Certifying the spin gap of a heptagonal bipyramid in the Hubbard model

The nine sites have one orbital each, and the 21 bonds are 1–2–…–8, 1–7, 1–8, 1–9, 2–8, 2–9, 3–8, 3–9, 4–8, 4–9, 5–8, 5–9, 6–8, 6–9 and 7–9. The Hamiltonian is H = −t Σ hᵢⱼ + U Σ nᵢ↑nᵢ↓, where hᵢⱼ = Σσ (c†ᵢσ cⱼσ + h.c.) hops along a bond. Here t = 1 and U = 8, so energies are in units of t.

For eight electrons in this finite lattice model, E(S) is the lowest energy with total spin S. Which spin lies lowest, and by how much?

Bounds are rounded outwards (lower ones down, upper ones up). Gaps and ratios come from the rounded numbers.

The one-electron levels are −4.873, −1.247 (twice), 0, 0.445 (twice), 1.802 (twice) and 2.873, so eight free electrons close a shell below a gap of 0.445. The table has the first four of the five possible spins.

S | multiplets | free electrons | E(S) ≤ (Lanczos vector)
0 | 5,292 | −14.73 | −7.578
1 | 7,560 | −14.29 | −7.453
2 | 2,700 | −12.60 | −6.786
3 | 315 | −9.55 | −5.557

The trial states suggest Δ = E(1) − E(0) ≈ 0.125, but a positive lower bound on Δ needs a lower bound on E(1) above −7.578. We minimize ⟨H⟩ over moments for which ⟨A†B⟩ is a positive semidefinite matrix, and verify the dual solution in interval arithmetic. The sector enters as ⟨A†Z⟩ = 0 for Z = Σnᵢ − 8 and the total Sᶻ − S and S⁺, which annihilate a multiplet's top state. Moments are averaged over the 28 permutations of the sites that preserve H. Rung 0 draws A and B from 1, cᵢσ, nᵢ, nᵢ↑nᵢ↓, cᵢ↑cᵢ↓ and the spins Sᵢ, and each later rung adds a family, all together with adjoints, spin-rotated images and i ↔ j.

rung | added | moments | seconds | E(0) ≥ | E(1) ≥ | Δ ≥ | Δ ≤
0 | – | 35 and 59 | 0.1 | −14.416 | −14.289 | −6.711 | 6.963
1 | nᵢ↓cᵢ↑ on the 9 sites | 46 and 81 | 0.1 | −9.398 | −9.153 | −1.575 | 1.945
2 | Sᶻᵢcⱼ↑ + S⁻ᵢcⱼ↓ on the 21 bonds | 114 and 225 | 0.5 | −8.338 | −8.187 | −0.609 | 0.885
3 | Sᶻᵢcₖ↑ + S⁻ᵢcₖ↓ on the 15 pairs i, k two bonds apart | 202 and 430 | 1.6 | −8.038 | −7.888 | −0.310 | 0.585
4 | three-site density matrices, ρ ⪰ 0 on the 56 connected triples | 367 and 800 | 2.6 | −8.012 | −7.857 | −0.279 | 0.559
5 | nᵢcⱼ↑ on the 21 bonds | 460 and 1002 | 6.4 | −7.959 | −7.816 | −0.238 | 0.506
6 | Sᵢ×Sⱼ on the 21 bonds | 467 and 1016 | 8.5 | −7.959 | −7.816 | −0.238 | 0.506
7 | c†c and cc on all 36 pairs (the D, Q and G conditions) | 526 and 1201 | 12 | −7.929 | −7.779 | −0.201 | 0.476

No rung proves Δ > 0: the last leaves 0.326 between the bounds on E(1), which is 2.6 times the expected gap. The differences of each rung's two lower bounds, 0.245, 0.151, 0.150, 0.155, 0.143, 0.143 and 0.150 from rung 1 on, are only estimates. At rung 7, a rotation-invariant mixture with only ⟨S²⟩ ≥ 2 has 526 moments and gives E(1) ≥ −7.841, a loss of 0.062. Keeping Sᶻ = 1 but dropping the condition on S⁺ gives −7.784, a loss of 0.005.

Some uncertified moments at rung 7, beside the symmetry-averaged trial states', are:

moment | S = 0, optimum | S = 0, trial | S = 1, optimum | S = 1, trial
⟨Sᶻ₁⟩ | 0.000 | 0.000 | 0.071 | 0.064
⟨Sᶻ₈⟩ | 0.000 | 0.000 | 0.253 | 0.277
⟨h₁₂⟩ | 0.645 | 0.612 | 0.634 | 0.605
⟨h₁₈⟩ | 0.439 | 0.434 | 0.437 | 0.433
electrons per orbital at −1.247 | 1.509 | 1.475 | 1.500 | 1.476
electrons per orbital at 0.000 | 0.998 | 1.000 | 0.999 | 1.000
electrons per orbital at 0.445 | 0.801 | 0.801 | 0.804 | 0.797
electrons per orbital at 1.802 | 0.248 | 0.287 | 0.262 | 0.302

For other values of U the first rungs give these lower bounds on Δ.

U | E(0) ≤ | E(1) ≤ | difference | rung 1 | rung 2 | rung 3 | rung 4 | rung 5 | rung 6 | rung 7
−8 | −37.351 | −32.540 | 4.811 | 2.530 | 2.711 | 3.226 | 3.493 | 3.643 | 3.645 | 3.977
−2 | −19.024 | −17.932 | 1.092 | 0.451 | 0.512 | 0.765 | 0.832 | 0.871 | 0.871 | 1.004
1 | −12.911 | −12.781 | 0.130 | −0.087 | −0.002 | 0.087 | 0.087 | 0.089 | 0.089 | 0.110
2 | −11.522 | −11.499 | 0.023 | −0.549 | −0.290 | −0.097 | −0.096 | −0.092 | −0.092 | −0.048
4 | −9.642 | −9.576 | 0.066 | −1.096 | −0.482 | −0.206 | −0.203 | −0.191 | −0.191 | −0.133
16 | −5.920 | −5.802 | 0.118 | −1.718 | −0.686 | −0.377 | −0.269 | −0.224 | −0.224 | −0.199